Proving Temple's hypothesis for ¹A₁, ³B₁ and ¹B₁ in Li₂H₂⁶⁺ (butterfly, R = 1.25 bohr)

Two electrons move in the continuum around fixed nuclei: two equilateral triangles of side R share the edge Li(1)–Li(2) and have their tips at H(1) and H(2), with a dihedral angle of 120°, where R = 1.25. In atomic units Ĥ = h₁ + h₂ + 1/r₁₂, with h = −∇²/2 − 3/r_Li(1) − 3/r_Li(2) − 1/r_H(1) − 1/r_H(2). Energies omit the nuclear repulsion, 4·3/1.25 + 9/1.25 + 1/1.875 ≈ 17.333. The point group is C2v, with Li(1) at (0.63, 0, −0.14), Li(2) at (−0.63, 0, −0.14), H(1) at (0, 0.94, 0.41) and H(2) at (0, −0.94, 0.41). In each of the sectors ¹A₁ (totally symmetric), ³B₁ (transforming like x) and ¹B₁, the levels are E₀ ≤ E₁ ≤ …, with each multiplet counted once. How much repulsion must a bound on E₁ keep for Temple's inequality to bound E₀?

Bounds are rounded outwards (lower ones and ρ down, upper ones up). Gaps and widths come from the printed numbers, and the gaps are rounded up.

For a normalized ψ of K symmetrized correlated Gaussians, λ = ⟨Ĥ⟩ is an upper bound and r = (Ĥ − λ)ψ is the residual. If λ < ρ ≤ E₁, then (Ĥ − E₀)(Ĥ − ρ) ≥ 0, which gives Temple's E₀ ≥ λ − ‖r‖²/(ρ − λ). Even with half its kinetic energy, h is certified to stay above −14.4. So with T the electrons' kinetic energy and any s > 0, Ĥ + c ≥ (T + s)/2 for c = 28.8 + s/2. Dividing the product by Ĥ + c discounts the residual's short wavelengths, and gives the weighted bound E₀ ≥ λ − μ(ρ + c)/(ρ − λ) for a certified μ ≥ 2⟨r|(T + s)⁻¹|r⟩. Both norms are rounded up far enough to cover the rounding of λ.

The states of h below −1.5 are counted by the eigenvalues above 1 of its Birman–Schwinger kernel. Expanding that in 2024 Sturmians, with a bound on the rest, shows that eigenvalue number 30 is at most 0.967, so there are only 29: 12×a₁ + 7×b₁ + 7×b₂ + 3×a₂. Gaussian orbitals |i⟩ approximate those, and 4×a₁ + b₂ + a₂ + 2×b₁ more, marked °, allow for correlation. Bounds on their residuals prove h ≥ Σ eᵢ|i⟩⟨i| − 1.5(1 − P), where P projects on all 37. These are the main ones used below, with their radius about the centre of charge, their mean inverse distance from each kind of centre (which shows where they sit) and their e:

orbital | √⟨r²⟩ | ⟨1/r_Li(1)⟩ | ⟨1/r_H(1)⟩ | e
1a₁ | 0.745 | 1.87 | 0.86 | −9.084
1b₁ | 0.847 | 2.06 | 0.79 | −7.865
2a₁ | 1.14 | 0.97 | 1.00 | −4.976
3a₁ | 1.3 | 1.01 | 0.80 | −4.105
2b₁ | 1.7 | 0.80 | 0.66 | −3.385
3b₁ | 1.8 | 0.77 | 0.53 | −3.170
6a₁ | 2.3 | 0.55 | 0.53 | −2.565
9b₁° | 2.0 | 1.55 | 0.63 | −0.529
16a₁° | 2.2 | 1.17 | 0.68 | −0.392

Without repulsion a configuration has its bare energy, the sum of its e. A state with an electron outside P is only known to lie above −9.084 − 1.5 = −10.584, a ceiling on every bound from these orbitals. Bazley's projection restores part of the repulsion: by Cauchy–Schwarz, 1/r₁₂ is at least the operator that is (Q r₁₂ Q)⁻¹ on a set Q of configurations and 0 elsewhere, so that replacement lowers every level. A bound is set either by an eigenvalue of the matrix inside Q or by something left outside. Q starts from the lowest two configurations. Each later step adds the lowest one outside if that holds the bound down, and otherwise the one that gains most at that step. The first few give a certificate: with their bare energies D on a diagonal and a rounded matrix M ≥ Q r₁₂ Q, completing squares in D + M⁻¹ − x leaves as many negative ones as there are eigenvalues below x. That is done with the exact M⁻¹ and shown rounded, without terms under 0.0005, and rounding M and x can leave it a little below the table's row for the same configurations. The conclusions use each table's last row, and not these short certificates. Each table also shows how far below λ the two bounds on E₀ fall with that ρ, rounded up.

¹A₁ has 16·17/2 (a₁⊗a₁) + 9·10/2 (b₁⊗b₁) + 8·9/2 (b₂⊗b₂) + 4·5/2 (a₂⊗a₂) = 227 configurations. With K = 128 (40 s), λ = −16.887360, ‖r‖² = 0.620, s = 5, c = 31.3 and μ = 1.53×10⁻⁵.

added to Q | its bare energy | ρ set by | ρ | ρ − λ | Temple gap | weighted gap
nothing |  | (1b₁)² | −15.730 | 1.157360 | 0.536 | 0.000206
(1a₁)² | −9.084 − 9.084 = −18.168 | (1b₁)² | −15.730 | 1.157360 | 0.536 | 0.000206
(1b₁)² | −7.865 − 7.865 = −15.730 | Q's matrix | −14.634 | 2.253360 | 0.276 | 0.000114
1a₁ 3a₁ | −9.084 − 4.105 = −13.189 | Q's matrix | −14.614 | 2.273360 | 0.273 | 0.000113
1b₁ 3b₁ | −7.865 − 3.170 = −11.035 | Q's matrix | −14.598 | 2.289360 | 0.271 | 0.000112
1b₁ 9b₁° | −7.865 − 0.529 = −8.394 | Q's matrix | −14.584 | 2.303360 | 0.270 | 0.000112
1b₁ 2b₁ | −7.865 − 3.385 = −11.250 | Q's matrix | −14.571 | 2.316360 | 0.268 | 0.000111
all 227 |  | Q's matrix | −14.446 | 2.441360 | 0.254 | 0.000106

Dropping the repulsion already gives ρ > λ. For the first three, with x = −14.617:

rows of M | rows of M⁻¹, to four decimals | diagonal of D + M⁻¹ − x
0.949  −0.307  −0.050 | 1.1727  0.3541  0.0843 | −2.3783
−0.307  1.055  −0.161 | 0.3541  1.0721  0.1387 | −0.0409
−0.050  −0.161  1.372 | 0.0843  0.1387  0.7482 | 2.1762

The quadratic form is about −2.378(v₁ − 0.149v₂ − 0.035v₃)² + 2.179(v₃ + 0.069v₂)² + 0.0013v₂². Outside Q nothing is below 1a₁ 2a₁ at −14.060, so E₁ ≥ −14.617, against the table's −14.614.

³B₁ has 16·9 (a₁⊗b₁) + 8·4 (b₂⊗a₂) = 176 configurations. With K = 128 (40 s), λ = −16.1048789, ‖r‖² = 0.557, s = 5, c = 31.3 and μ = 6.97×10⁻⁶.

added to Q | its bare energy | ρ set by | ρ | ρ − λ | Temple gap | weighted gap
nothing |  | 1b₁ 2a₁ | −12.841 | 3.2638789 | 0.171 | 0.0000395
1a₁ 1b₁ | −9.084 − 7.865 = −16.949 | 1b₁ 2a₁ | −12.841 | 3.2638789 | 0.171 | 0.0000395
1b₁ 2a₁ | −7.865 − 4.976 = −12.841 | 1a₁ 2b₁ | −12.469 | 3.6358789 | 0.154 | 0.0000361
1a₁ 2b₁ | −9.084 − 3.385 = −12.469 | 1a₁ 3b₁ | −12.254 | 3.8508789 | 0.145 | 0.0000345
1a₁ 3b₁ | −9.084 − 3.170 = −12.254 | Q's matrix | −12.121 | 3.9838789 | 0.140 | 0.0000336
1b₁ 6a₁ | −7.865 − 2.565 = −10.430 | Q's matrix | −12.108 | 3.9968789 | 0.140 | 0.0000335
2a₁ 3b₁ | −4.976 − 3.170 = −8.146 | Q's matrix | −12.103 | 4.0018789 | 0.140 | 0.0000335
all 176 |  | Q's matrix | −12.064 | 4.0408789 | 0.138 | 0.0000332

Dropping the repulsion already gives ρ > λ. For the first three, with x = −12.122:

rows of M | rows of M⁻¹, to four decimals | diagonal of D + M⁻¹ − x
1.316  −0.020  −0.104 | 0.7638  0.0153  0.0472 | −4.0632
−0.020  1.376  −0.122 | 0.0153  0.7316  0.0527 | 0.0126
−0.104  −0.122  1.724 | 0.0472  0.0527  0.5866 | 0.2396

The quadratic form is about −4.063(v₁ − 0.004v₂ − 0.012v₃)² + 0.240(v₃ + 0.220v₂)² + 0.0011v₂². Outside Q nothing is below 1a₁ 3b₁ at −12.254, so E₁ ≥ −12.254.

¹B₁ has 16·9 (a₁⊗b₁) + 8·4 (b₂⊗a₂) = 176 configurations. With K = 128 (38 s), λ = −15.1428173, ‖r‖² = 0.520, s = 5, c = 31.3 and μ = 1.56×10⁻⁵.

added to Q | its bare energy | ρ set by | ρ | ρ − λ | Temple gap | weighted gap
nothing |  | 1b₁ 2a₁ | −12.841 | 2.3018173 | 0.226 | 0.0001252
1a₁ 1b₁ | −9.084 − 7.865 = −16.949 | 1b₁ 2a₁ | −12.841 | 2.3018173 | 0.226 | 0.0001252
1b₁ 2a₁ | −7.865 − 4.976 = −12.841 | 1a₁ 2b₁ | −12.469 | 2.6738173 | 0.195 | 0.0001099
1a₁ 2b₁ | −9.084 − 3.385 = −12.469 | 1a₁ 3b₁ | −12.254 | 2.8888173 | 0.181 | 0.0001029
1a₁ 3b₁ | −9.084 − 3.170 = −12.254 | Q's matrix | −12.109 | 3.0338173 | 0.172 | 0.0000987
1b₁ 6a₁ | −7.865 − 2.565 = −10.430 | Q's matrix | −12.096 | 3.0468173 | 0.171 | 0.0000984
1b₁ 16a₁° | −7.865 − 0.392 = −8.257 | Q's matrix | −12.092 | 3.0508173 | 0.171 | 0.0000983
all 176 |  | Q's matrix | −12.057 | 3.0858173 | 0.169 | 0.0000973

Dropping the repulsion already gives ρ > λ. For the first three, with x = −12.11:

rows of M | rows of M⁻¹, to four decimals | diagonal of D + M⁻¹ − x
0.702  −0.098  −0.112 | 1.4595  0.1240  0.1107 | −3.3795
−0.098  1.337  −0.206 | 0.1240  0.7727  0.1014 | 0.0417
−0.112  −0.206  1.707 | 0.1107  0.1014  0.6053 | 0.2463

The quadratic form is about −3.380(v₁ − 0.037v₂ − 0.033v₃)² + 0.250(v₃ + 0.422v₂)² + 0.0017v₂². Outside Q nothing is below 1a₁ 3b₁ at −12.254, so E₁ ≥ −12.254.

Below, E₀ is enclosed by λ and the smallest gap. Separate Ritz calculations bound E₁ from above. The width of E₀'s enclosure is given relative to the ionization energy (the ion's ground energy, from a separate trial function, less this level's upper bound: −9.078 + 16.887 = 7.809 for ¹A₁, −9.078 + 16.104 = 7.026 for ³B₁, −9.078 + 15.142 = 6.064 for ¹B₁).

sector | leading configurations of E₀ → E₁ (uncertified) | E₀ | width | E₁ | E₁ − E₀
¹A₁ | (1a₁)² (95%) → (1b₁)² (92%) | [−16.887466, −16.887360] | 0.0014% | [−14.446, −14.323] | [2.441, 2.565]
³B₁ | 1a₁ 1b₁ (over 99%) → 1b₁ 2a₁ (91%) | [−16.1049121, −16.1048789] | 0.00047% | [−12.064, −12.039] | [4.040, 4.066]
¹B₁ | 1a₁ 1b₁ (97%) → 1b₁ 2a₁ (71%) | [−15.1429146, −15.1428173] | 0.0016% | [−12.057, −12.031] | [3.085, 3.112]

The second Ritz value of ψ's Gaussians, −14.320 in ¹A₁, −11.845 in ³B₁ and −11.694 in ¹B₁, is above E₁ and would be a false ρ. The lowest triplet is ³B₁, as the same methods give ³B₂ ≥ −13.500, ³A₁ ≥ −13.256 and ³A₂ ≥ −12.285.